Bound states of a waveguide junction with three leads

· · · A · · ·
B C · D · · ↑
E F G H I J K
↓ · · L M · ↓

A to M are unit squares. Each arrow continues its row or column to infinity. With hard walls, bound the eigenvalues λₙ of −∇² below the continuum.

Bounds are rounded outwards (lower ones down, upper ones up). Gaps and binding energies come from the printed numbers.

The leads are 1 wide, so the continuum's edge is π² = 9.869604. Cutting off the leads and separating these pieces, with Neumann conditions on all sides that aren't entirely wall, can only lower any level that lies below the edge:

piece | size | hard on | levels/π²
AD | 1×2 | left, right, top | too high: 1 + (1/4)² = 17/16
BCEF | 2×2 | left, top | (1/4)² + (1/4)² = 1/8; (1/4)² + (3/4)² = 5/8; (3/4)² + (1/4)² = 5/8; too high: (3/4)² + (3/4)² = 9/8
G, J | 1×1 | bottom, top | too high: 0 + 1 = 1
HL | 1×2 | bottom | 0 + (1/4)² = 1/16; 0 + (3/4)² = 9/16; too high: 1 + (1/4)² = 17/16
IM | 1×2 | bottom, top | 0 + (1/2)² = 1/4; too high: 0 + 1 = 1
K | 1×1 | right | (1/2)² + 0 = 1/4; too high: (1/2)² + 1 = 5/4

With seven values below 1, at most seven levels lie there. Hard walls around BCEF (2×2, with 1/2) and HILM (2×2, with 1/2) prove at least two.

Cut each lead off. A hard wall at the cut raises the levels. A Robin wall with the coefficient κ = √(t − ε), where t is that lead's threshold, can only lower any level that lies below the energy ε. With ε at the edge, finite elements (Lehmann–Goerisch from below, Ritz from above) bracket the count:

lead kept, in widths | Robin levels ≥ | hard levels ≤ | count | time
0 | 4.159, 4.237, 6.157, 8.373, 9.432, 10.36 | 4.167, 4.701, 8.359, 10.16 | 3 to 5 | 0.4 s
1/2 | 4.165, 4.470, 7.553, 8.392, 9.630, 10.37 | 4.166, 4.509, 8.247, 8.642, 10.23 | 4 to 5 | 0.5 s
3/2 | 4.165, 4.489, 7.873, 8.416, 9.709, 10.34 | 4.166, 4.490, 7.920, 8.427, 9.963 | 4 to 5 | 0.6 s

Putting ε at each level gives the lower bounds below, and trial tails that decay at the rate κ give the upper ones. Binding is the edge minus the upper bound.

n | κ | lower | upper | binding/edge | gap/binding
1 | 2.388 | 4.16525 | 4.16546 | 57.8% | 0.0037%
2 | 2.319 | 4.48943 | 4.48946 | 54.5% | 0.00056%
3 | 1.404 | 7.89584 | 7.89602 | 20.0% | 0.0091%
4 | 1.203 | 8.42110 | 8.42132 | 14.7% | 0.015%
5 | 0.3056 | 9.776058 | 9.776136 | 0.95% | 0.083%

So exactly five levels lie below the edge, and the hard walls miss one. The maps give the trial probabilities in percent (uncertified), with the sign of ψ, or ± where both signs matter.

n = 1, with under 1% in the leads:
 ·  ·  · <1  ·  ·  ·
<1 <1  ·  2  ·  ·  ·
<1 <1  2 35 24  1 <1
 ·  ·  · 19 17  ·  ·

n = 2, with 1% in the leads:
  ·   ·   ·  <1   ·   ·   ·
+20 +22   ·  <1   ·   ·   ·
+27 +29  +1  <1  <1  <1  <1
  ·   ·   ·  <1  <1   ·   ·

n = 3, with 20% in the leads:
  ·   ·   ·  <1   ·   ·   ·
 <1  <1   ·  −1   ·   ·   ·
 <1  <1  −1  −4  +3 +17 +53
  ·   ·   ·  <1  +1   ·   ·

n = 4, with 3% in the leads:
  ·   ·   ·  +1   ·   ·   ·
 −1  <1   · +10   ·   ·   ·
 −1  +1 +12 +34 −11  ±1  +6
  ·   ·   ·  ±3 −16   ·   ·

n = 5, with 53% in the leads:
  ·   ·   ·  <1   ·   ·   ·
 ±1 −10   ·  +1   ·   ·   ·
+24  ±8  −2  +1  <1  <1  <1
  ·   ·   ·  <1  <1   ·   ·